Raising a lower bound with T1 and T2 operators, a few at a time: 4 electrons in 6 orbitals of H₂ beside beryllium dihydride, 2.05 Å apart

H₂ beside beryllium dihydride, stacked in parallel 2.05 Å apart (atoms 1 to 2 are the first one's). It lies in the yz plane. Bond lengths in Å: H1–H2 0.78; Be–H4 1.28. We keep 4 electrons in 6 localized RHF/cc-pVDZ orbitals, and freeze the other 4. Filled in the mean field: 1 = σ(H1–H2), 2 = σ(Be–H4). Empty: 3 = px(Be), 4 = pz(Be), 5 = σ*(H1–H2), 6 = σ*(Be–H4).

Let a_p and b_p remove an up and a down electron from orbital p, and E_pq = a_p†a_q + b_p†b_q. Then H = Σ h_pq E_pq + ½ Σ (pq|rs) (E_pq E_rs − δ_qr E_ps) is defined by these rounded integrals, with h_pq = h_qp and (pq|rs) = (qp|rs) = (rs|pq). Any others are set to zero. That can drop small repulsion integrals. With that and the rounding, this H is only a model of the active space. Energies are in millihartree.
h11 = −1731, h22 = −1505, h33 = −963, h44 = −991, h55 = −1015, h66 = −733, h12 = −41, h14 = 33, h15 = −41, h16 = −5, h24 = −75, h25 = −11, h26 = 82, h45 = −5, h46 = −53, h56 = −58
(11|11) = 651, (11|22) = 229, (11|33) = 229, (11|44) = 283, (11|55) = 619, (11|66) = 232, (22|22) = 577, (22|33) = 328, (22|44) = 335, (22|55) = 224, (22|66) = 535, (33|33) = 365, (33|44) = 334, (33|55) = 221, (33|66) = 332, (44|44) = 379, (44|55) = 270, (44|66) = 337, (55|55) = 638, (55|66) = 226, (66|66) = 534
(14|14) = 28, (15|15) = 158, (16|16) = 4, (23|23) = 28, (24|24) = 28, (25|25) = 3, (26|26) = 123, (34|34) = 20, (36|36) = 32, (45|45) = 11, (46|46) = 29
(11|14) = −76, (11|16) = −21, (11|24) = 35, (11|25) = 20, (11|26) = 13, (11|46) = 44, (11|56) = −3, (22|14) = 24, (22|15) = 21, (22|16) = 15, (22|24) = 8, (22|25) = −21, (22|26) = −106, (22|45) = 4, (33|12) = 3, (33|14) = 24, (33|16) = 8, (33|24) = 3, (33|25) = −7, (33|26) = 31, (33|46) = 5, (33|56) = −4, (44|12) = 4, (44|14) = 21, (44|16) = 6, (44|25) = −5, (44|26) = 32, (44|46) = 3, (44|56) = −4, (55|14) = −74, (55|16) = −21, (55|24) = 32, (55|25) = 21, (55|26) = 10, (55|46) = 40, (55|56) = −3, (66|14) = 23, (66|15) = 17, (66|16) = 15, (66|24) = 7, (66|25) = −18, (66|26) = −111, (66|45) = 3
(12|14) = 3, (12|15) = 8, (12|24) = 5, (12|26) = 4, (12|46) = 5, (13|34) = 5, (13|36) = 3, (14|16) = 10, (14|25) = −4, (14|26) = 4, (15|24) = 4, (15|26) = −4, (15|45) = −34, (15|46) = 6, (15|56) = −12, (16|24) = 4, (16|26) = −3, (16|46) = 3, (23|34) = 3, (23|36) = 27, (24|25) = 4, (24|26) = −3, (24|46) = 26, (25|26) = 5, (25|46) = 4, (26|56) = −6, (34|36) = 4, (45|56) = 4

E₀ is the lowest energy of this finite-basis H for 4 electrons with total spin 0. ⟨H⟩ is linear in the moments γ_pq = ⟨E_pq⟩ and Γ(pq|rs) = ⟨E_pq E_rs⟩ − δ_qr γ_ps, the spin-free one- and two-electron reduced density matrices (RDMs). As H is real, we can take the state to be real, with γ_pq = γ_qp and Γ(pq|rs) = Γ(rs|pq) = Γ(qp|sr). Minimizing ⟨H⟩ over all values of the moments that meet a chosen set of necessary conditions is a semidefinite program, and gives a lower bound (the variational 2-RDM method, or bootstrap).

Our operators are the excitations E_pq, the triplet excitations M_pq = √6 b_p†a_q, the singlet pairs S_pq = b_q a_p + b_p a_q, the triplet pairs T_pq = √6 a_q a_p, the hole pairs S† and T†, and c_p = √2 a_p and c†. The square roots only clear fractions. Averaging a state over all directions of its spin leaves γ and Γ unchanged, so we always do so, for trial states too. Then γ and Γ determine the averages of our operators' products, through ⟨a_p†a_q⟩ = γ_pq/2, ⟨a_p†b_r†b_s a_q⟩ = [2Γ(pq|rs) + Γ(ps|rq)]/6 and ⟨a_p†a_r†a_s a_q⟩ = [Γ(pq|rs) − Γ(ps|rq)]/6, and the same with a and b exchanged.

The N-representability conditions that we impose are:
- Sum rules, two for the number of electrons and one for the total spin: Σ γ_pp = 4, Σ_r Γ(pq|rr) = 3γ_pq and Σ_r Γ(pr|rq) = 0.
- The square O†O has ⟨O†O⟩ ≥ 0 for every real combination O of the operators in a chosen basis, so that their moment matrix ⟨A†B⟩ is positive semidefinite. It has a block for each type of operator, and the constant 1 counts as type E. Complete blocks give the P (S, T), Q (S†, T†) and G (E, M) conditions.

For a cubic operator O, the three-body terms cancel in the anticommutator {O†, O} = O†O + OO†, which we take as its square. So ⟨{O†, O}⟩ ≥ 0 is one more condition on the same moments (Erdahl). Cubic operators in the basis get blocks of their own, with entries ⟨{A†, B}⟩. The blocks Ec and Ma hold the products E_pq c_r (spin 1/2) and M_pq a_r (spin 3/2), and if complete they give the T2 condition. Sc and Ta hold S_pq c_r (spin 1/2) and T_pq a_r (spin 3/2), and give T1. Not all are independent, as S_pq c_r + S_qr c_p + S_rp c_q = 0.

This H is small enough to diagonalize, so we do that first. To make a trial state, we take the main kets of the exact lowest state, and optimize and round their amplitudes. This trial state, which we don't normalize, gives an upper bound. In its kets, pq creates the singlet pair a_p†b_q† + a_q†b_p†, and pp creates a_p†b_p†.
ψ = 1000|11 22⟩ − 112|22 55⟩ − 81|11 66⟩ − 28|11 33⟩ − 25|11 44⟩ − 17|22 44⟩ + 9|55 66⟩ − 7|11 56⟩ + 5|11 46⟩ − 5|22 46⟩ + 4|12 46⟩ + 4|14 25⟩ − 4|22 56⟩ − 3|11 24⟩ − 3|12 55⟩ − 3|12 66⟩ − 3|14 22⟩ − 3|15 24⟩ + 3|33 55⟩ + 3|44 55⟩ − 2|11 45⟩ − 2|11 55⟩ + 2|15 26⟩ − 2|22 66⟩ − |12 33⟩ − |12 44⟩ + |14 26⟩ − |14 56⟩ − |15 22⟩ − |15 33⟩ + |16 55⟩ + |24 66⟩ + |25 66⟩ + |44 66⟩ − |46 55⟩
Its energy is U ≈ −4358.173, and its correlation energy, counted from its first ket, is 30. The orbitals hold 1.97, 1.98, 0.00, 0.00, 0.03 and 0.01 electrons, each rounded separately. By the gap we mean U minus the lower bound, and by a gain or loss a rise or fall of the lower bound. We also use E₀ to judge our progress and decide when to stop.

We start with every linear and quadratic operator in the basis. The bound is then −4358.821.

At each step we look for single operators or small groups that would rule out the current minimizer, and shortlist them, mainly by cheap estimates that use ψ. We try each candidate by solving again, and keep the one that raises the bound most per operator. Those that we show or work through are picked afterwards: the winner, and a sample that favours large gains and violations. Choices are made before rounding, and ties or very near ties are broken arbitrarily. Gains, losses and computed bounds follow from the rounded gaps, so a very small gain or loss shows as zero. Moments, matrix entries, weights and other diagnostics are each rounded from unrounded values, so they can disagree in the last digits, or show as zero when small. Numbers are computed in floating point unless they are called proved. Proved bounds are rounded outwards, and the windows between them come from the printed numbers, as do percentages. By the minimizer we mean the optimal moments, taken near their analytic centre if they aren't unique.

The dual solution is a certificate: it writes ⟨H⟩ as the bound plus nonnegative terms, such as weighted squares. A term's slack is its value in ψ, so the slacks add up to the gap and show where the bound, or ψ, falls short. In a tight certificate, an operator's square can therefore have a large weight only if the operator nearly annihilates ψ. A certificate's split into squares isn't unique, so squares that we quote in different places can come from different splits.

Step 1. The gap is 0.648. We try 12 candidates, and show 6.
Slack in each block or other part of the certificate, leaving out any that rounds to zero: E 0.26, M 0.12, S 0.16, S† 0.07, T 0.04.
The off-diagonal moments that lower the minimizer's energy most, relative to ψ, are Γ(11|14) = −0.002 (−0.006 in ψ; coefficient −152 in ⟨H⟩, counting every term with this moment), Γ(24|24) = −0.060 (−0.050 in ψ; coefficient 28 in ⟨H⟩), Γ(14|14) = −0.042 (−0.033 in ψ; coefficient 28 in ⟨H⟩) and Γ(15|15) = −0.2221 (−0.2211 in ψ; coefficient 158 in ⟨H⟩).
Gains from some candidates: M21a5 → 0.002; M41a4, M42a6 and M62a4 → 0.015; S44c1, S46c1 and S55c1 → 0.058; S44c1 and S55c1 → 0.021; S44c1, S55c1 and S56c1 → 0.023; S45c1 → 0.001.
A larger group can help where its members can't. So when progress is slow, we may also add many of a block's operators at once, and repeatedly drop those that the certificate needs least. Of the groups along the way that are small enough for one step (never over 14) and keep over 15% of the gain that the pruning starts with, we take the one that gains most per operator. Blocks that are hardly violated or lack fewer than four operators are left out. A dash means that the operators added gain too little to be worth pruning, or that pruning left no such group. In blocks Ec, Ma and Sc the pruning starts from only 64 of the missing operators.
block | lowest eigenvalue if complete | missing operators | gain from all | group left by pruning | its gain | per operator
Ec | −0.0067 | 216 | 0.626 | E11c1, E11c2, E12c1, E15c5, E22c1, E26c4, E41c5, E42c4, E45c1, E51c4, E55c1, E62c4, E64c1 | 0.101 | 0.0078
Ma | −0.0053 | 90 | 0.567 | M11a2, M11a5, M41a5, M42a4, M51a4 | 0.125 | 0.025
Sc | −0.0085 | 90 | 0.507 | S11c4, S11c6, S22c4, S33c4, S55c4, S55c6, S66c4 | 0.174 | 0.025
We keep M11a2, M11a5, M41a5, M42a4 and M51a4.

If a square averages to −v at the minimizer, forcing it up to zero should raise the bound by about kv²/2, where k is its stiffness. A new operator often gains more than that, since it allows other squares too. One extra solve gives the stiffness of every square: 1/k = gᵀ(∇²Φ)⁻¹g, where g is the gradient of that average with respect to the independent moments, and Φ = −μ Σ log det is the interior-point solver's barrier, summed over the blocks and scalar inequalities, at the central path's point with μ = gap/200.

Step 2. The gap is 0.523. We try 32 candidates, and show 7.
Terms with most slack, taking at most one from each block: the square of E11 + 0.99 E55 − 0.51 E15 − 1.85 + … with weight 56 has 0.07; the square of S26 + 0.62 S46 + 0.4 S24 + 0.17 S33 + … with weight 104 has 0.05.
(a) The minimizer has γ16 = −0.0022 (0.0001 in ψ; coefficient −10 in ⟨H⟩) and Γ(55|66) = 0.0038 (0.0005 in ψ). For A = M61a5, B = M11a5, C = M41a5 and D = M51a4,
⟨{A†, A}⟩ = 3γ66 + Γ(11|55) − 2Γ(11|66) − Γ(15|51) − Γ(16|61) − 2Γ(55|66) − Γ(56|65) = 0.0013
⟨{A†, B}⟩ = 3γ16 − 3Γ(11|16) − Γ(15|56) − 2Γ(16|55) = −0.00118, ⟨{B†, B}⟩ = 3γ11 − 3Γ(11|11) − Γ(11|55) − 2Γ(15|51) = 0.0012
⟨{A†, C}⟩ = 3γ46 − 2Γ(11|46) − Γ(14|61) − Γ(45|56) − 2Γ(46|55) = 0.0004, ⟨{B†, C}⟩ = 3γ14 − 3Γ(11|14) − 2Γ(14|55) − Γ(15|54) = −0.0005, ⟨{C†, C}⟩ = 3γ44 − 2Γ(11|44) + Γ(11|55) − Γ(14|41) − Γ(15|51) − 2Γ(44|55) − Γ(45|54) = 0.0030
⟨{A†, D}⟩ = −3Γ(45|65) = −0.0062, ⟨{B†, D}⟩ = −3Γ(15|45) = −0.0013, ⟨{C†, D}⟩ = −3Γ(45|45) = −0.0130, ⟨{D†, D}⟩ = 3γ55 + Γ(11|44) − 2Γ(11|55) − Γ(14|41) − Γ(15|51) − 2Γ(44|55) − Γ(45|54) = 0.078
So O = A + 0.9B + 0.7C + 0.2D has ⟨{O†, O}⟩ = −0.0019, against 0.0010 in ψ.
Adding M61a5 would give the enlarged matrix the lowest eigenvalue −0.0010, whose eigenvector's square has stiffness 27000, which suggests a gain of 0.014. It gains 0.038.
(b) The minimizer has Γ(11|24) = −0.0125 (−0.0114 in ψ; coefficient 70 in ⟨H⟩). For A = M21a5, B = M41a5 and C = M51a4,
⟨{A†, A}⟩ = 3γ22 − 2Γ(11|22) + Γ(11|55) − Γ(12|21) − Γ(15|51) − 2Γ(22|55) − Γ(25|52) = 0.00052
⟨{A†, B}⟩ = 3γ24 − 2Γ(11|24) − Γ(12|41) − 2Γ(24|55) − Γ(25|54) = 0.00096, ⟨{B†, B}⟩ = 3γ44 − 2Γ(11|44) + Γ(11|55) − Γ(14|41) − Γ(15|51) − 2Γ(44|55) − Γ(45|54) = 0.0030
⟨{A†, C}⟩ = −3Γ(25|45) = 0.0002, ⟨{B†, C}⟩ = −3Γ(45|45) = −0.0130, ⟨{C†, C}⟩ = 3γ55 + Γ(11|44) − 2Γ(11|55) − Γ(14|41) − Γ(15|51) − 2Γ(44|55) − Γ(45|54) = 0.078
So O = A − 0.8B − 0.14C has ⟨{O†, O}⟩ = −0.00054, against 0.0030 in ψ.
Adding M21a5 would give eigenvalue −0.00064 and stiffness 29000, so we expect 0.006. It gains 0.013.
Gains from other candidates: M12a4 → 0.003; M14a5 → 0.009; M44a5 → 0.004; M62a4 → 0.006; S44c1, S46c1 and S55c1 → 0.021.
We keep M61a5, which takes two electrons from σ(H1–H2) and σ*(H1–H2) and puts one into σ*(Be–H4). Since M61a5 takes an electron from the nearly empty σ*(H1–H2), and its adjoint takes an electron from the nearly empty σ*(Be–H4), both nearly annihilate ψ, and its square averages to only 0.0005 there. The new certificate has M61a5 in the square of M41a5 + 0.57 M11a2 + 0.44 M61a5 + 0.32 M11a5 + …, with weight 55, and its cross terms with M61a5 supply −31 of the coefficient −42 of Γ(16|55) in ⟨H⟩.

Step 3. The gap is 0.485. We try 30 candidates, and show 11.
Slack by part: E 0.146, M 0.094, S 0.079, S† 0.075, T 0.040, Ma 0.051.
(a) The minimizer has Γ(11|14) = −0.0048 (−0.0059 in ψ; coefficient −152 in ⟨H⟩) and Γ(44|55) = 0.0014 (0.0002 in ψ). For A = M41a5, B = M11a5, C = M51a4 and D = M51a6,
⟨{A†, A}⟩ = 3γ44 − 2Γ(11|44) + Γ(11|55) − Γ(14|41) − Γ(15|51) − 2Γ(44|55) − Γ(45|54) = 0.002894
⟨{A†, B}⟩ = 3γ14 − 3Γ(11|14) − 2Γ(14|55) − Γ(15|54) = −0.000438, ⟨{B†, B}⟩ = 3γ11 − 3Γ(11|11) − Γ(11|55) − 2Γ(15|51) = 0.00146
⟨{A†, C}⟩ = −3Γ(45|45) = −0.01312, ⟨{B†, C}⟩ = −3Γ(15|45) = −0.00144, ⟨{C†, C}⟩ = 3γ55 + Γ(11|44) − 2Γ(11|55) − Γ(14|41) − Γ(15|51) − 2Γ(44|55) − Γ(45|54) = 0.0780
⟨{A†, D}⟩ = −3Γ(45|65) = −0.00531, ⟨{B†, D}⟩ = −3Γ(15|65) = −0.0015, ⟨{C†, D}⟩ = Γ(11|46) − Γ(14|61) − Γ(45|56) − 2Γ(46|55) = −0.0071, ⟨{D†, D}⟩ = 3γ55 − 2Γ(11|55) + Γ(11|66) − Γ(15|51) − Γ(16|61) − 2Γ(55|66) − Γ(56|65) = 0.105
So O = A + 0.5B + 0.2C + 0.07D has ⟨{O†, O}⟩ = −0.00013, against 0.00082 in ψ.
Adding M51a6 would give eigenvalue −0.00045 and stiffness 220000, so we expect 0.022. It gains 0.028.
(b) The minimizer has Γ(12|51) = −0.004 (0.000 in ψ; coefficient 16 in ⟨H⟩). For A = M21a5, B = M11a5 and C = M11a2,
⟨{A†, A}⟩ = 3γ22 − 2Γ(11|22) + Γ(11|55) − Γ(12|21) − Γ(15|51) − 2Γ(22|55) − Γ(25|52) = 0.00051
⟨{A†, B}⟩ = 3γ12 − 3Γ(11|12) − 2Γ(12|55) − Γ(15|52) = −0.00074, ⟨{B†, B}⟩ = 3γ11 − 3Γ(11|11) − Γ(11|55) − 2Γ(15|51) = 0.00146
⟨{A†, C}⟩ = −3Γ(12|52) = 0.00023, ⟨{B†, C}⟩ = −Γ(11|25) − 2Γ(12|51) = 0.00086, ⟨{C†, C}⟩ = 3γ11 − 3Γ(11|11) − Γ(11|22) − 2Γ(12|21) = 0.0013
So O = A + 0.8B − 0.6C has ⟨{O†, O}⟩ = −0.00037, against 0.0028 in ψ.
Adding M21a5 would give eigenvalue −0.00068 and stiffness 28000, so we expect 0.006. It gains 0.014.
Gains from other candidates: M11a6 → 0.004; M14a5 → 0.013; M21a2 → 0.007; M25a6 → 0.016; M41a4, M42a6 and M62a4 → 0.060; M51a6 and M52a5 → 0.053; M61a6 → 0.004; M62a4 → 0.007; M62a5 → 0.023.
We keep M51a6, which takes two electrons from σ(H1–H2) and σ*(Be–H4) and puts one into σ*(H1–H2). Since M51a6 takes an electron from the nearly empty σ*(Be–H4), and its adjoint takes an electron from the nearly empty σ*(H1–H2), both nearly annihilate ψ, and its square averages to only 0.11 there. The new certificate has M51a6 in the square of M41a5 + 0.53 M42a4 + 0.43 M11a5 + 0.06 M51a6 + …, with weight 61, and its cross terms with M51a6 supply −10 of the coefficient −24 of Γ(15|65) in ⟨H⟩.

Step 4. The gap is 0.457. We try 31 candidates, and show 9.
Off the diagonal, the energy is lowered most by γ26 = −0.0011 (0.0000 in ψ; coefficient 164 in ⟨H⟩), Γ(22|25) = 0.004 (0.000 in ψ; coefficient −42 in ⟨H⟩), Γ(14|14) = −0.040 (−0.033 in ψ; coefficient 28 in ⟨H⟩) and Γ(11|14) = −0.0048 (−0.0059 in ψ; coefficient −152 in ⟨H⟩).
The minimizer has Γ(11|24) = −0.0130 (−0.0114 in ψ; coefficient 70 in ⟨H⟩). For A = M21a5, B = M41a5, C = M11a2 and D = M51a4,
⟨{A†, A}⟩ = 3γ22 − 2Γ(11|22) + Γ(11|55) − Γ(12|21) − Γ(15|51) − 2Γ(22|55) − Γ(25|52) = 0.00031
⟨{A†, B}⟩ = 3γ24 − 2Γ(11|24) − Γ(12|41) − 2Γ(24|55) − Γ(25|54) = 0.00059, ⟨{B†, B}⟩ = 3γ44 − 2Γ(11|44) + Γ(11|55) − Γ(14|41) − Γ(15|51) − 2Γ(44|55) − Γ(45|54) = 0.00298
⟨{A†, C}⟩ = −3Γ(12|52) = 0.00018, ⟨{B†, C}⟩ = −Γ(12|54) − 2Γ(14|52) = 0.00066, ⟨{C†, C}⟩ = 3γ11 − 3Γ(11|11) − Γ(11|22) − 2Γ(12|21) = 0.0011
⟨{A†, D}⟩ = −3Γ(25|45) = 0.0001, ⟨{B†, D}⟩ = −3Γ(45|45) = −0.0132, ⟨{C†, D}⟩ = −Γ(12|45) − 2Γ(15|42) = −0.0071, ⟨{D†, D}⟩ = 3γ55 + Γ(11|44) − 2Γ(11|55) − Γ(14|41) − Γ(15|51) − 2Γ(44|55) − Γ(45|54) = 0.079
So O = A − 0.9B − 0.8C − 0.2D has ⟨{O†, O}⟩ = −0.00088, against 0.0031 in ψ.
Adding M21a5 would give eigenvalue −0.00066 and stiffness 26000, so we expect 0.006. It gains 0.011.
Other candidates:
add | lowest eigenvector of the enlarged matrix | eigenvalue −v | eigenvector's square in ψ | k | kv²/2 | gain
M21a2 | 0.6 M41a5 − 0.4 M21a2 − 0.4 M11a2 + 0.4 M42a4 + … | −0.00043 | 0.00036 | 31000 | 0.003 | 0.007
M21a2, M21a5 | 0.7 M21a5 + 0.5 M21a2 − 0.4 M41a5 − 0.3 M61a5 + … | −0.0017 | 0.0015 | 15000 | 0.022 | 0.034
M24a6 | 0.6 M41a5 + 0.5 M42a4 + 0.4 M11a5 − 0.003 M24a6 + … | −0.000045 | 0.00026 | 1000000 | 0.001 | 0.003
M25a6 | 0.9 M41a5 + 0.3 M42a4 + 0.2 M11a5 + 0.008 M25a6 + … | −0.00030 | 0.00049 | 360000 | 0.016 | 0.024
M44a5 | 0.8 M11a2 + 0.5 M41a5 − 0.3 M44a5 − 0.2 M11a5 + … | −0.00011 | 0.00035 | 200000 | 0.001 | 0.003
M52a5 | 0.8 M52a5 + 0.4 M11a2 − 0.4 M11a5 − 0.2 M42a4 + … | −0.00090 | 0.00066 | 51000 | 0.021 | 0.025
M62a4 | 0.7 M41a5 + 0.5 M42a4 + 0.3 M11a5 + 0.06 M62a4 + … | −0.00012 | 0.00028 | 820000 | 0.006 | 0.009
M62a5 | 0.8 M41a5 + 0.3 M61a5 + 0.3 M42a4 − 0.05 M62a5 + … | −0.00028 | 0.00041 | 720000 | 0.028 | 0.028
We keep M62a5, which takes two electrons from σ(Be–H4) and σ*(H1–H2) and puts one into σ*(Be–H4).

Step 5. The gap is 0.429. We try 31 candidates, and show 6.
add | eigenvector | −v | in ψ | k | kv²/2 | gain
M11a4 | 0.6 M41a5 + 0.6 M11a2 − 0.3 M11a4 + 0.2 M61a5 + … | −0.00015 | 0.00039 | 59000 | 0.001 | 0.003
M21a2 | 0.6 M41a5 − 0.5 M21a2 − 0.3 M11a2 + 0.3 M61a5 + … | −0.00049 | 0.00038 | 24000 | 0.003 | 0.007
M21a2, M21a5 | 0.7 M21a5 + 0.6 M21a2 − 0.4 M41a5 − 0.3 M61a5 + … | −0.0017 | 0.0014 | 14000 | 0.020 | 0.032
M41a6 | 0.7 M11a2 − 0.5 M42a4 − 0.3 M11a5 − 0.1 M41a6 + … | −0.00031 | 0.00028 | 99000 | 0.005 | 0.006
M52a5 | 0.8 M52a5 + 0.5 M11a2 − 0.4 M11a5 + 0.2 M61a5 + … | −0.00085 | 0.00065 | 48000 | 0.017 | 0.021
M62a6 | 0.7 M11a2 − 0.5 M42a4 − 0.4 M62a6 − 0.3 M11a5 + … | −0.00021 | 0.00025 | 170000 | 0.004 | 0.006
We keep M52a5, which takes two electrons from σ(Be–H4) and σ*(H1–H2) and puts one into σ*(H1–H2). The new certificate has M52a5 in the square of M52a5 + 0.91 M11a2 + 0.39 M61a5 − 0.29 M11a5 + …, with weight 21, and its cross terms with M52a5 supply 76 of the coefficient 158 of Γ(15|51) in ⟨H⟩.

Step 6. The gap is 0.408. We try 31 candidates, and show 5.
Gains from some candidates: M21a2 and M21a5 → 0.030; M21a2, M21a5 and M42a5 → 0.041; M24a5 → 0.007; M51a2 → 0.004; M55a6 → 0.006.
We again add many operators at once and prune them. In blocks Ec, Ma and Sc the pruning starts from only 64 of the missing operators.
block | lowest eigenvalue if complete | missing operators | gain from all | group left by pruning | its gain | per operator
Ec | −0.0040 | 216 | 0.386 | E11c5, E11c6, E22c5, E22c6, E46c4, E51c1, E52c6, E55c5, E55c6, E62c2, E63c3, E64c5, E64c6, E66c4 | 0.018 | 0.0013
Ma | −0.0037 | 81 | 0.327 | M21a2, M21a5, M24a5, M24a6, M62a4 | 0.096 | 0.019
Sc | −0.0052 | 90 | 0.273 | S11c4, S11c6, S22c4, S33c4, S44c6, S55c4, S55c6, S66c4 | 0.083 | 0.010
We keep M21a2, M21a5, M24a5, M24a6 and M62a4.

Step 7. The gap is 0.312. We try 32 candidates, and show 7.
Terms with most slack: the square of M41a5 + 0.87 M42a4 + 0.43 M62a4 + 0.34 M11a5 + … with weight 65 has 0.042; the square of S22† − 0.13 S26† + 0.08 S66† − 0.07 S15† + … with weight 111 has 0.031.
The minimizer has Γ(11|46) = −0.0031 (−0.0021 in ψ; coefficient 88 in ⟨H⟩). For A = M42a6, B = M11a2, C = M62a4 and D = M51a4,
⟨{A†, A}⟩ = 3γ44 − 2Γ(22|44) + Γ(22|66) − Γ(24|42) − Γ(26|62) − 2Γ(44|66) − Γ(46|64) = 0.00447
⟨{A†, B}⟩ = Γ(11|46) + 2Γ(14|61) = −0.00071, ⟨{B†, B}⟩ = 3γ11 − 3Γ(11|11) − Γ(11|22) − 2Γ(12|21) = 0.00114
⟨{A†, C}⟩ = −3Γ(46|46) = −0.01294, ⟨{B†, C}⟩ = Γ(11|46) + 2Γ(14|61) = −0.00071, ⟨{C†, C}⟩ = 3γ66 + Γ(22|44) − 2Γ(22|66) − Γ(24|42) − Γ(26|62) − 2Γ(44|66) − Γ(46|64) = 0.0408
⟨{A†, D}⟩ = 0, ⟨{B†, D}⟩ = −Γ(12|45) − 2Γ(15|42) = −0.0062, ⟨{C†, D}⟩ = −2Γ(12|65) − Γ(15|62) = 0.0017, ⟨{D†, D}⟩ = 3γ55 + Γ(11|44) − 2Γ(11|55) − Γ(14|41) − Γ(15|51) − 2Γ(44|55) − Γ(45|54) = 0.078
So O = A + 0.9B + 0.3C + 0.1D has ⟨{O†, O}⟩ = −0.00059, against 0.00061 in ψ.
Adding M42a6 would give eigenvalue −0.00069 and stiffness 59000, so we expect 0.014. It gains 0.018.
Gains from other candidates: M12a5 → 0.004; M14a6 → 0.008; M15a6 → 0.006; M41a2 → 0.005; M54a5 → 0.004; M61a6 → 0.003.
We keep M42a6, which takes two electrons from σ(Be–H4) and σ*(Be–H4) and puts one into pz(Be).

Step 8. The gap is 0.294. We try 31 candidates, and show 10.
Slack by part: E 0.053, M 0.034, S 0.039, S† 0.043, T 0.026, Ma 0.099.
add | eigenvector | −v | in ψ | k | kv²/2 | gain
M12a6, M41a4, M41a6 | 0.7 M41a4 − 0.5 M42a6 − 0.4 M11a2 − 0.2 M62a4 + … | −0.00087 | 0.00057 | 47000 | 0.018 | 0.025
M14a6 | 0.6 M42a4 + 0.5 M41a5 − 0.3 M21a2 + 0.004 M14a6 + … | −0.000065 | 0.00027 | 1700000 | 0.004 | 0.007
M31a3 | 0.8 M31a3 − 0.4 M41a5 − 0.2 M61a5 + 0.2 M21a5 + … | −0.00034 | 0.00019 | 25000 | 0.001 | 0.002
M32a3 | 0.6 M11a2 − 0.6 M32a3 + 0.3 M52a5 + 0.2 M42a6 + … | −0.00024 | 0.00030 | 44000 | 0.001 | 0.002
M41a4 | 0.7 M41a4 − 0.4 M42a6 − 0.3 M62a4 − 0.3 M42a4 + … | −0.00058 | 0.00041 | 49000 | 0.008 | 0.009
M42a5 | 0.7 M21a2 + 0.4 M41a5 + 0.2 M62a4 − 0.08 M42a5 + … | −0.00040 | 0.00029 | 200000 | 0.016 | 0.016
M51a5 | 0.5 M51a5 + 0.4 M21a2 + 0.4 M62a4 − 0.3 M61a5 + … | −0.00034 | 0.00051 | 78000 | 0.005 | 0.010
M52a4 | 0.6 M41a5 + 0.5 M21a2 + 0.4 M11a5 + 0.1 M52a4 + … | −0.000074 | 0.00035 | 490000 | 0.001 | 0.003
M61a6 | 0.6 M61a6 + 0.6 M61a5 + 0.3 M42a6 + 0.2 M42a4 + … | −0.00052 | 0.00033 | 21000 | 0.003 | 0.004
S11c3, S44c3, S55c3 | S11c3 + 0.1 S55c3 + 0.019 S44c3 | −0.0015 | 0.0068 | 350 | <0.001 | 0.000
We keep M42a5, which takes two electrons from σ(Be–H4) and σ*(H1–H2) and puts one into pz(Be).

Step 9. The gap is 0.278. We try 30 candidates, and show 8.
(a) The minimizer has Γ(44|44) = 0.0022 (0.0018 in ψ) and Γ(12|64) = −0.0021 (−0.0013 in ψ; coefficient 10 in ⟨H⟩). For A = M41a4, B = M42a6 and C = M62a4,
⟨{A†, A}⟩ = 3γ44 − Γ(11|44) − 2Γ(14|41) − 3Γ(44|44) = 0.00053
⟨{A†, B}⟩ = Γ(12|46) − Γ(16|42) = −0.00045, ⟨{B†, B}⟩ = 3γ44 − 2Γ(22|44) + Γ(22|66) − Γ(24|42) − Γ(26|62) − 2Γ(44|66) − Γ(46|64) = 0.0048
⟨{A†, C}⟩ = −2Γ(12|64) − Γ(14|62) = 0.00367, ⟨{B†, C}⟩ = −3Γ(46|46) = −0.0127, ⟨{C†, C}⟩ = 3γ66 + Γ(22|44) − 2Γ(22|66) − Γ(24|42) − Γ(26|62) − 2Γ(44|66) − Γ(46|64) = 0.0406
So O = A − 0.6B − 0.3C has ⟨{O†, O}⟩ = −0.00032, against 0.00091 in ψ.
Adding M41a4 would give eigenvalue −0.00071 and stiffness 42000, so we expect 0.011. It gains 0.012.
(b) The minimizer has Γ(25|52) = −0.0227 (−0.0245 in ψ; coefficient 3 in ⟨H⟩). For A = M52a5, B = M41a5, C = M51a4 and D = M25a6,
⟨{A†, A}⟩ = 3γ55 − Γ(22|55) − 2Γ(25|52) − 3Γ(55|55) = 0.000687
⟨{A†, B}⟩ = −2Γ(12|54) − Γ(14|52) = 0.000333, ⟨{B†, B}⟩ = 3γ44 − 2Γ(11|44) + Γ(11|55) − Γ(14|41) − Γ(15|51) − 2Γ(44|55) − Γ(45|54) = 0.00300
⟨{A†, C}⟩ = Γ(12|45) − Γ(15|42) = −0.00301, ⟨{B†, C}⟩ = −3Γ(45|45) = −0.01304, ⟨{C†, C}⟩ = 3γ55 + Γ(11|44) − 2Γ(11|55) − Γ(14|41) − Γ(15|51) − 2Γ(44|55) − Γ(45|54) = 0.0784
⟨{A†, D}⟩ = 3Γ(25|26) = −0.0436, ⟨{B†, D}⟩ = Γ(14|26) + 2Γ(16|24) = −0.0381, ⟨{C†, D}⟩ = 0, ⟨{D†, D}⟩ = 3γ22 − 2Γ(22|55) − 2Γ(22|66) − Γ(25|52) − Γ(26|62) + Γ(55|66) − Γ(56|65) = 5.88
So O = A + 0.7B + 0.15C + 0.012D has ⟨{O†, O}⟩ = −0.000094, against 0.00036 in ψ.
Adding M25a6 would give eigenvalue −0.00025 and stiffness 230000, so we expect 0.007. It gains 0.013.
Gains from other candidates: M14a5 → 0.012; M33a5 → 0.001; M41a6 → 0.002; M51a2 → 0.003; M61a4 → 0.002; M61a6 → 0.003.
We keep M25a6, which takes two electrons from σ*(H1–H2) and σ*(Be–H4) and puts one into σ(Be–H4).

Step 10. The gap is 0.265. We try 30 candidates, and show 8.
add | eigenvector | −v | in ψ | k | kv²/2 | gain
M12a5 | 0.7 M21a5 + 0.4 M21a2 − 0.3 M52a5 + 0.03 M12a5 + … | −0.000090 | 0.0010 | 200000 | 0.001 | 0.003
M12a6, M22a6, M62a6 | 0.6 M62a6 + 0.5 M22a6 + 0.4 M11a2 + 0.3 M42a6 + … | −0.00089 | 0.0010 | 20000 | 0.008 | 0.015
M13a5, M51a3 | M51a3 + 0.1 M13a5 | −0.0011 | 0.0047 | 620 | <0.001 | 0.000
M14a5 | 0.6 M52a5 + 0.6 M11a2 − 0.3 M11a5 + 0.03 M14a5 + … | −0.00024 | 0.00021 | 230000 | 0.007 | 0.011
M15a6 | 0.6 M52a5 + 0.5 M61a5 + 0.5 M11a2 + 0.006 M15a6 + … | −0.000047 | 0.00019 | 1500000 | 0.002 | 0.003
M41a2 | 0.6 M11a2 + 0.5 M21a2 + 0.4 M42a6 − 0.007 M41a2 + … | −0.00027 | 0.00027 | 150000 | 0.005 | 0.009
M41a4 | 0.7 M41a4 − 0.5 M42a6 + 0.2 M41a5 − 0.2 M21a2 + … | −0.00058 | 0.00023 | 41000 | 0.007 | 0.009
M61a2 | 0.7 M21a5 + 0.5 M21a2 + 0.3 M11a2 − 0.007 M61a2 + … | −0.00021 | 0.0011 | 130000 | 0.003 | 0.005
We keep M14a5, which takes two electrons from pz(Be) and σ*(H1–H2) and puts one into σ(H1–H2). To see why M51a4 and M14a5 go together, note that (M51a4)†|22 55⟩ = (M14a5)†|11 22⟩. These kets have amplitudes −112 and 1000 in ψ, so they cancel in the adjoint of M51a4 + 0.11 M14a5. Its square averages to 0.0041 in ψ, against 0.078 for M51a4 alone.

In tables, O combines the new operators, and perhaps some already in the basis, so that its square has a negative average at the minimizer.

Steps 11 to 14, showing only what we keep:
step | gap | add | O | ⟨{O†, O}⟩ | in ψ | gain
11 | 0.254 | M41a4 | M41a4 − 0.8 M42a6 − 0.5 M42a4 − 0.4 M62a4 + 0.3 M41a5 | −0.00075 | 0.00084 | 0.011
12 | 0.243 | M41a2 | M41a4 − 0.8 M21a2 − 0.6 M42a6 − 0.3 M62a4 + 0.1 M42a5 + 0.01 M41a2 | −0.00024 | 0.00090 | 0.017
13 | 0.226 | M61a4 | M41a4 − 0.5 M42a6 − 0.3 M61a4 + 0.04 M42a5 + 0.02 M24a6 | −0.00019 | 0.00052 | 0.010
14 | 0.216 | M14a6 | (no short one found with round coefficients and a sizeable violation) | – | – | 0.008

Step 15. The gap is 0.208. We try 32 candidates, and show 7.
Slack by part: E 0.049, M 0.021, S 0.029, S† 0.040, T 0.015, Ma 0.054.
Terms with most slack: the square of S22† − 0.15 S26† + 0.08 S66† + 0.07 S12† + … with weight 101 has 0.028; the square of M42a4 + 0.9 M41a5 − 0.39 M21a2 + 0.38 M62a4 + … with weight 51 has 0.027.
Gains from some candidates: M11a6 → 0.007; M22a5 → 0.004; M51a2 → 0.003; M54a5 → 0.007; M61a6 → 0.005; M64a6 → 0.005; M65a6 → 0.002.
We again add many operators at once and prune them. In blocks Ec, Ma and Sc the pruning starts from only 64 of the missing operators.
block | lowest eigenvalue if complete | missing operators | gain from all | group left by pruning | its gain | per operator
Ec | −0.0040 | 216 | 0.186 | – | – | –
Ma | −0.0022 | 68 | 0.127 | M12a5, M51a2, M54a5 | 0.025 | 0.0083
Sc | −0.0032 | 90 | 0.128 | S11c4, S11c5, S11c6, S22c4, S22c6, S33c4, S33c6, S44c5, S44c6, S46c5, S55c4, S55c6, S66c4, S66c5 | 0.079 | 0.0056
We keep M12a5, M51a2 and M54a5.

Step 16. The gap is 0.183. We try 31 candidates, and show 5.
Gains from some candidates: M11a6 → 0.004; M22a5 → 0.004; M32a3 → 0.005; M45a6 → 0.002; M61a6 → 0.004.
We again add many operators at once and prune them. In blocks Ec, Ma and Sc the pruning starts from only 64 of the missing operators.
block | lowest eigenvalue if complete | missing operators | gain from all | group left by pruning | its gain | per operator
Ec | −0.0025 | 216 | 0.161 | – | – | –
Ma | −0.0016 | 65 | 0.102 | M15a6, M61a6, M62a6 | 0.019 | 0.0063
Sc | −0.0028 | 90 | 0.106 | S11c4, S11c6, S22c4, S22c6, S33c4, S33c6, S44c6, S55c4, S55c6, S66c4, S66c5 | 0.059 | 0.0054
We keep M15a6, M61a6 and M62a6.

Steps 17 to 25, showing only what we keep:
step | gap | add | O | ⟨{O†, O}⟩ | in ψ | gain
17 | 0.164 | M22a5 | M21a5 − 0.8 M22a5 − 0.6 M54a5 − 0.5 M61a5 + 0.12 M12a5 + 0.02 M51a2 | −0.00024 | 0.0016 | 0.006
18 | 0.158 | M55a6 | (no short one found with round coefficients and a sizeable violation) | – | – | 0.005
19 | 0.153 | M22a6 | (no short one found with round coefficients and a sizeable violation) | – | – | 0.006
20 | 0.147 | M12a6 | (no short one found with round coefficients and a sizeable violation) | – | – | 0.006
21 | 0.141 | M44a6 | (no short one found with round coefficients and a sizeable violation) | – | – | 0.005
22 | 0.136 | M11a4 | (no short one found with round coefficients and a sizeable violation) | – | – | 0.005
23 | 0.131 | M21a4 | (no short one found with round coefficients and a sizeable violation) | – | – | 0.003
24 | 0.128 | M22a4 | (no short one found with round coefficients and a sizeable violation) | – | – | 0.004
25 | 0.124 | M41a6 | (no short one found with round coefficients and a sizeable violation) | – | – | 0.004

Step 26. The gap is 0.120. We try 27 candidates, and show 6.
Slack by part: E 0.012, M 0.006, S 0.019, S† 0.032, T 0.010, Ma 0.041.
Gains from some candidates: E36c1, E53c1 and E63c1 → 0.000; M35a6 and M63a5 → 0.000; M45a6 → 0.001; M54a6 → 0.000; M61a2 → 0.003; M64a5 → 0.003.
We again add many operators at once and prune them. In blocks Ec and Sc the pruning starts from only 64 of the missing operators.
block | lowest eigenvalue if complete | missing operators | gain from all | group left by pruning | its gain | per operator
Ec | −0.0020 | 216 | 0.098 | – | – | –
Ma | −0.0016 | 53 | 0.039 | M13a4, M21a6, M23a6, M31a4, M31a5, M32a6, M41a3, M44a5, M45a6, M54a6, M61a2, M64a6 | 0.022 | 0.0018
Sc | −0.0017 | 90 | 0.066 | S11c4, S11c6, S22c4, S22c6, S33c4, S33c6, S44c6, S55c4, S55c6, S66c4, S66c5 | 0.037 | 0.0034
We keep S11c4, S11c6, S22c4, S22c6, S33c4, S33c6, S44c6, S55c4, S55c6, S66c4 and S66c5.

Steps 27 to 30, showing only what we keep:
step | gap | add | O | ⟨{O†, O}⟩ | in ψ | gain
27 | 0.083 | M61a2 | (no short one found with round coefficients and a sizeable violation) | – | – | 0.004
28 | 0.079 | S45c6 | (no short one found with round coefficients and a sizeable violation) | – | – | 0.003
29 | 0.076 | M21a6 | (no short one found with round coefficients and a sizeable violation) | – | – | 0.002
30 | 0.074 | M45a6 | (no short one found with round coefficients and a sizeable violation) | – | – | 0.003

At steps 18 and 23 we also tried adding many operators at once and pruning them, but got no better small group. With 52 operators added, the bound is −4358.244 and the gap is 0.071. We stop here, because little is left to gain in this way.

To judge what completing one block would gain, we can add up kv²/2 over the negative eigenvectors that it would have at the last minimizer:
block | lowest eigenvalue | Σ kv²/2 | gain
Ec | −0.0031 | 0.088 | 0.049
Ma | −0.0025 | 0.021 | 0.012
Sc | −0.0022 | 0.013 | 0.022
Ta | 0 | 0 | 0.000
Completing every cubic block would leave a gap of 0.022.

To see which of the first 18 choices still matter, we take each out of the final basis in turn:
operators | gain when added | loss if removed now
M11a2, M11a5, M41a5, M42a4, M51a4 | 0.125 | 0.103
M61a5 | 0.038 | 0.003
M51a6 | 0.028 | 0.006
M62a5 | 0.028 | 0.007
M52a5 | 0.021 | 0.017
M21a2, M21a5, M24a5, M24a6, M62a4 | 0.096 | 0.081
M42a6 | 0.018 | 0.008
M42a5 | 0.016 | 0.006
M25a6 | 0.013 | 0.011
M14a5 | 0.011 | 0.006
M41a4 | 0.011 | 0.004
M41a2 | 0.017 | 0.005
M61a4 | 0.010 | 0.001
M14a6 | 0.008 | 0.005
M12a5, M51a2, M54a5 | 0.025 | 0.013
M15a6, M61a6, M62a6 | 0.019 | 0.021
M22a5 | 0.006 | 0.004
M55a6 | 0.005 | 0.003

The sum-of-squares certificate for the conditions that we chose, rounded to rational numbers and verified in exact arithmetic, proves E₀ ≥ −4358.244. These are some of its main squares:
weight | operator | slack
263 | S66 + 0.08 S22 − 0.07 S46 − 0.05 S24 + … | 0.002
164 | S55 + 0.11 S11 + 0.11 S44 − 0.08 S15 + … | 0.002
102 | M41a5 − 0.47 M62a6 + 0.3 M11a5 + 0.29 M42a4 + … | 0.004
55 | M42a4 − 0.68 M21a2 + 0.53 M42a6 + 0.37 M62a6 + … | 0.004
47 | S22c6 − 0.48 S11c4 + 0.38 S22c4 − 0.08 S11c6 + … | 0.011
47 | M62a6 + 0.43 M22a5 + 0.39 M22a6 − 0.3 M62a4 + … | 0.003
Note that S55|22 55⟩ = S11|11 22⟩. These kets have amplitudes −112 and 1000 in ψ, so they cancel in S55 + 0.11 S11. Its square averages to 0.00012 in ψ, against 0.050 for S55 alone.

With the trial state, we have proved −4358.244 ≤ E₀ ≤ −4358.172, a window of 0.072, or 0.24% of ψ's correlation energy. Our earlier diagonalization gave E₀ ≈ −4358.194, so the lower bound is off by 0.050 and the upper by 0.022.